A moment bootstrap for the t–J model on the Lieb ladder at n = 1/2

Spin-½ electrons move on an infinite one-dimensional lattice with sites A, B, C, D and E in each cell, and the operators c are projected so that no site is doubly occupied. Each cell's bonds, with the far end's cell offset in brackets, are of two types:
  α: A–C, B–D, C–A(1), D–B(1)
  β: A–E, B–E
Coordination numbers are 3 for A and B, and 2 for C, D and E.

  H = Σ_bonds [−t T_ij + J(S_i·S_j − (1/4) n_i n_j)],

with T_ij = Σ_σ (c†_iσ c_jσ + h.c.), n_i = n_i↑ + n_i↓ and S_i the spin at i. Here t = 1 and J = 1. There are n = 1/2 electrons per site, or 5/2 per cell, and e is the ground-state energy per site. Which families of operators raise the lower bound on e most?

Bounds on e are rounded outwards (lower ones down, upper ones up), and a tiny safety margin can shift even round values. Gaps and percentages come from the rounded bounds.

For any operators O_a, the matrix ⟨O_a† O_b⟩ is positive semidefinite. The expectation values (moments) of a ground state averaged over the symmetries of H obey this. So the least energy of all symmetric moments that do, and that have the given density, is a lower bound, which a sum of squares certifies. Sites are named by position, so B1 is site B of cell 1. The equations of motion
  [c↑(A1), H] = −[c↑(C0) + c↑(C1) + c↑(E1)] − 0.25 [n(C0) + n(C1) + n(E1)] c↑(A1) + 0.5([S(C0) + S(C1) + S(E1)]·σ c(A1))↑ + 0.5 n(A1) [c↑(C0) + c↑(C1) + c↑(E1)] − (S(A1)·σ [c(C0) + c(C1) + c(E1)])↑,
  [c↑(C0), H] = −[c↑(A0) + c↑(A1)] − 0.25 [n(A0) + n(A1)] c↑(C0) + 0.5([S(A0) + S(A1)]·σ c(C0))↑ + 0.5 n(C0) [c↑(A0) + c↑(A1)] − (S(C0)·σ [c(A0) + c(A1)])↑,
  [c↑(E0), H] = −[c↑(A0) + c↑(B0)] − 0.25 [n(A0) + n(B0)] c↑(E0) + 0.5([S(A0) + S(B0)]·σ c(E0))↑ + 0.5 n(E0) [c↑(A0) + c↑(B0)] − (S(E0)·σ [c(A0) + c(B0)])↑
suggest which O to try, with σ the Pauli matrices.

Positive density matrices on single bonds, kept throughout, give e ≥ −1.2001. At that optimum the amplitudes g = ⟨c†_i↑ c_j↑⟩ around site A have Σg² = 2 × 0.24999² + 0.24997² ≈ 0.187, about at Pauli's limit ⟨n↑⟩(1 − ⟨n↑⟩) = 0.250 × 0.750 ≈ 0.188. Operators are taken from windows: those of radius 0 to 6, counted in bonds, around the site A0 hold 1, 4, 7, 13, 17, 23 and 27 sites. Taking as O every c_i and c†_i in the largest window gives −1.0689. That optimum has Σg² = 2 × 0.190² + 0.194² ≈ 0.110. The site is empty, spin up or spin down with probabilities 0.409, 0.2955 and 0.2955, and Cauchy–Schwarz limits Σg² to 0.409 × 0.2955 ≈ 0.121. With windows of radius 0, 1, 2, 3, 5 and 6 this bound is −1.2001, −1.1190, −1.0882, −1.0754, −1.0699 and −1.0689.

Upper bounds come from trial states. Uncorrelated sites, filled at random, have energy −0.075. A Fermi sea with one fixed spin direction on each site (a net spin of 0.25 per site) gives e ≤ −0.6479. Matrix-product states of bond dimension 16, 40 and 100 give e ≤ −0.7972, −0.8147 and −0.8211. A gap is the distance from a lower bound to −0.8211, relative to the energy −0.075 + 0.8211 = 0.7461 gained over the uncorrelated sites.

Each round now tries every remaining family and keeps the best. One-site operators fill the window of radius 4, and the others that of radius 3, which has 12 bonds. Here a pair i, j is a bond; l is two bonds from i; ñ_i = n_i − 2/3. Adjoints and all spin components are included. The 5-site ρ is the density matrix of the sites A0 B0 C0 D0 E0. A ground state also has ⟨[H, O]⟩ = 0, which is tried for number-conserving O of low degree whose equation needs no new moments. Trials above a size limit were skipped. Each entry is the rise of the rounded lower bound, in percent of the distance 0.2478 from −1.0689 to the upper bound, and 0 stands for anything under 0.05.
family | new moments at first | round 1 | round 2 | round 3
{n_i, S_i, c†_i c_j} | 220 | 45.6 | 0.9 | 1.6
c_i c_j | 48 | 0 | 0 | 0
ñ_i c_j | 183 | 27.0 | 2.4 | 4.3
S_i c_j | 257 | 73.8 | kept | kept
S_i S_j | 68 | 0 | 0 | 0
ñ_i c_l | 298 | 1.1 | 0.2 | not tried
S_i c_l | 438 | 3.8 | 3.1 | kept
S_i S_l | 127 | 0 | 0 | 0
5-site ρ | 319 | 38.4 | 2.4 | 3.1
⟨[H, O]⟩ = 0 | 0 | no equations | no equations | 0
Most of what {n_i, S_i, c†_i c_j} offered in round 1 is also supplied by S_i c_j. Most of what 5-site ρ offered in round 1 is also supplied by S_i c_j.

In the ladder each row adds to those above it. The last columns are some uncertified means at one optimum. Sums and limits use their unrounded values.
added | moments | largest matrix | seconds for this solve alone | lower bound | gap | T_ij on α | S_i·S_j on α | n_i n_j on α | T_ij on β | S_i·S_j on β | Σg² | its Cauchy–Schwarz limit
bonds only | 9 | 2 | <0.1 | −1.2001 | 51% | 1.000 | −0.00004 | 0.00006 | 1.000 | −0.00009 | 0.187 | 0.125
c_i | 55 | 27 | <0.1 | −1.0689 | 33% | 0.761 | −0.094 | 0.126 | 0.776 | −0.092 | 0.110 | 0.121
S_i c_j | 312 | 51 | 0.2 | −0.8859 | 8.7% | 0.583 | −0.106 | 0.203 | 0.594 | −0.092 | 0.064 | 0.124
S_i c_l | 1078 | 85 | 2 | −0.8783 | 7.7% | 0.578 | −0.105 | 0.205 | 0.579 | −0.097 | 0.063 | 0.124
ñ_i c_j | 1535 | 109 | 3 | −0.8677 | 6.2% | 0.585 | −0.096 | 0.184 | 0.582 | −0.088 | 0.064 | 0.124

From the bound −0.8677 after round 3, leaving out S_i c_j costs 0.1272; c_i costs 0.0982; S_i c_l costs 0.0123; ñ_i c_j costs 0.0106.

The gap 0.0466 of the best bound splits among the terms of H by the difference of their uncertified means:
term | coefficient per site | mean in the bound | in the best trial state | part of the gap
T_ij on α bonds | −0.8 | 0.585 | 0.557 | 0.022
S_i·S_j on α bonds | 0.8 | −0.096 | −0.095 | 0.001
n_i n_j on α bonds | −0.2 | 0.184 | 0.208 | −0.005
T_ij on β bonds | −0.4 | 0.582 | 0.540 | 0.017
S_i·S_j on β bonds | 0.4 | −0.088 | −0.060 | 0.011
n_i n_j on β bonds | −0.1 | 0.181 | 0.176 | 0.001

Result: −0.8677 ≤ e ≤ −0.8211, a gap of 6.2%. The best mean-field energy found, −0.6479, is too high by 0.1732 to 0.2198.